The ground-state spin of Fe₁₂ as a cubane inside an eight-membered ring

All 12 sites are Fe³⁺ (s = 5/2). H = Σ J Sᵢ·Sⱼ over 26 bonds (model values, cm⁻¹):
J = 50 on 1–2, 1–3, 1–4, 1–6, 1–12, 2–3, 2–4, 2–6, 2–8, 3–4, 3–8, 3–10, 4–10, 4–12
J = 40 on 1–5, 2–7, 3–9, 4–11
J = 20 on 5–6, 5–12, 6–7, 7–8, 8–9, 9–10, 10–11, 11–12
Without diagonalizing, which total spin from 0 to 30 has the least energy E(S)? M is the total Sᶻ.

Bounds, including those in the coupled state's steps, are rounded outwards (lower ones down, upper ones up). Differences and the percentage come from the printed bounds.

Lieb–Mattis fails on the loop 1–2–3–1, with its 3 antiferromagnetic bonds. A best collinear state turns 3…7 down and frustrates 10 bonds, for an energy −6375 + 2×2000 = −2375 and |M| = 5. Others tie with it at |M| = 0.

S(A) sums the spins on the sites A, and a ⊗ b → c gives the sizes of two spins and of their sum. In a coupled state Sᵢ acts as gᵢS(A) (projection theorem), with g = 1 at first. Joining A to B adds the energy K times the product S(A)·S(B), where K = Σ J gᵢgⱼ over the bonds between them:
  Align S(1,11) to 5: g = 1/2.
  Align S(2,10) to 5: g = 1/2.
  Align S(3,7) to 5: g = 1/2.
  Align S(4,6) to 5: g = 1/2.
  S(1,11) with S₁₂, 5 ⊗ 5/2 → 9/2: product (24.75 − 30 − 8.75)/2 = −7, K = 50×(1/2) + 20×(1/2) = 35, energy −245; g scales by (30 − 7)/24.75 = 92/99 and 7/99.
  S(1,11,12) with S(2,10), 9/2 ⊗ 5 → 19/2: product (99.75 − 24.75 − 30)/2 = 22.5, K = 50×(46/99)×(1/2) + 20×(46/99)×(1/2) = 1610/99, energy 4025/11; g scales by (24.75 + 22.5)/99.75 = 9/19 and 10/19.
  S(3,7) with S₈, 5 ⊗ 5/2 → 9/2: product (24.75 − 30 − 8.75)/2 = −7, K = 50×(1/2) + 20×(1/2) = 35, energy −245; g scales by (30 − 7)/24.75 = 92/99 and 7/99.
  S(3,7,8) with S₅, 9/2 ⊗ 5/2 → 7: product (56 − 24.75 − 8.75)/2 = 11.25, K = 0, energy 0; g scales by (24.75 + 11.25)/56 = 9/14 and 5/14.
  S(3,5,7,8) with S₉, 7 ⊗ 5/2 → 9/2: product (24.75 − 56 − 8.75)/2 = −20, K = 40×(23/77) + 20×(1/22) = 90/7, energy −1800/7; g scales by (56 − 20)/24.75 = 16/11 and −5/11.
  S(1,2,10,11,12) with S(3,5,7,8,9), 19/2 ⊗ 9/2 → 5: product (30 − 99.75 − 24.75)/2 = −47.25, K > 24.1872, energy < −1142.84; g scales by (99.75 − 47.25)/30 = 7/4 and −3/4.
  S(1,2,3,5,7…12) with S(4,6), 5 ⊗ 5 → 0: product (0 − 30 − 30)/2 = −30, K > 47.6654, energy < −1429.96.
So min E ≤ −2×245 + 4025/11 − 1800/7 − 1142.84 − 1429.96 < −2954.0, with S = 0. A matrix-product state certifies E(2) ≤ −3236.6. Any sector with a lower bound above that is out.

Split H − 140M into solvable pieces and their symmetry images, whose minima add up to a lower bound. M′ is a piece's own M:
  10 S₁·S(3,6,12) is least at 5/2 ⊗ 15/2 → 5: 10×(−21.25) = −212.5; likewise S₂·S(4,6,8), S₃·S(1,8,10) and S₄·S(2,10,12)
  10 S(1,2,6)² is least at spin 1/2: 10×0.75 = 7.5; likewise S(1,4,12)², S(2,3,8)² and S(3,4,10)²
  10 S(1,5,6)² − 70M′ is least at spin 5/2: 10×8.75 − 70×(5/2) = −87.5 [8 images]
  15 S(1,2,3,4)² is least at spin 0: 15×0 = 0
Bonds in several pieces get their full J: 30 + 20 = 50 on 1–2; 30 + 2×10 = 50 on 1–3; 2×20 = 40 on 1–5; 2×20 + 10 = 50 on 1–6 (and bonds equivalent by symmetry). The pieces' fields total 2×70 = 140 on every site. Subtract the squares' s(s+1) terms, 3675. The sum is −4×212.5 + 4×7.5 − 8×87.5 − 3675 = −5195, so at M = S, E(S) ≥ −5195 + 140S. That reaches −3236.6 at S ≈ 13.99, and excludes S ≥ 14.

A moment bound minimizes ⟨H⟩ requiring only ⟨O†O⟩ ≥ 0 for spin polynomials O of a given degree (at degree 3, scalars and vectors on connected sites), and that S² acts as S(S+1) in the moments used. Optimality adds two facts about a sector's lowest state: ⟨[H, Sᵢ·Sⱼ×Sₖ]⟩ = 0, and ⟨[O, [H, O]]⟩ ≥ 0 for O = Σ c Sᵢ·Sⱼ. Certified bounds on E(S) (costs are for S = 2), with a dash where one wasn't run:
S | multiplets | degree 1 (13 moments, <0.1 s) ≥ | degree 2 (330, 0.4 s) ≥ | + optimality (330, 0.9 s) ≥ | + degree 3 (2624, 14 s) ≥ | trial ≤
0 | 1,949,156 | −3901.5 | −3321.2 | −3306.9 | −3262.0 | −3221.7
1 | 5,696,691 | −3932.2 | −3340.5 | −3324.4 | −3278.1 | −3232.5
2 | 9,010,561 | −3942.7 | −3350.3 | −3332.0 | −3284.7 | −3236.6
3 | 1.2×10⁷ | −3941.8 | −3348.4 | −3328.3 | −3280.5 | −3230.7
4 | 1.3×10⁷ | −3928.5 | −3332.1 | −3311.5 | −3264.1 | −3214.3
5 | 1.4×10⁷ | −3902.0 | −3300.0 | −3280.4 | −3234.2 | –
6 | 1.5×10⁷ | −3861.4 | −3252.5 | −3234.5 | – | –
7 | 1.4×10⁷ | −3806.5 | −3190.6 | – | – | –
8 | 1.3×10⁷ | −3737.6 | −3115.7 | – | – | –
9 | 1.1×10⁷ | −3654.9 | −3028.3 | – | – | –
10 | 9,383,451 | −3558.9 | −2928.7 | – | – | –
11 | 7,582,366 | −3449.9 | −2817.2 | – | – | –
12 | 5,891,666 | −3327.7 | −2692.2 | – | – | –
13 | 4,401,891 | −3191.7 | – | – | – | –
The spins not listed are already excluded.

Degree 1 removes S = 13; degree 2 removes S = 7 to 12; optimality removes S = 6; degree 3 removes S = 5. E(2) is enclosed to 48.1 cm⁻¹ (1.5% of 3236.6). The bounds don't decide among S = 0 to 4. The trial energy for S = 1 is 4.1 cm⁻¹ above that for 2, and E(1) is enclosed to 45.6.

Uncertified mean ⟨Sᶻᵢ⟩ at M = S = 2 in the last relaxation (trial state in brackets): 0.20 (0.20) on {1,2,3,4}, 1.38 (1.37) on {5,7,9,11}, −1.08 (−1.06) on {6,8,10,12}. Over all sites they add up to M, apart from rounding.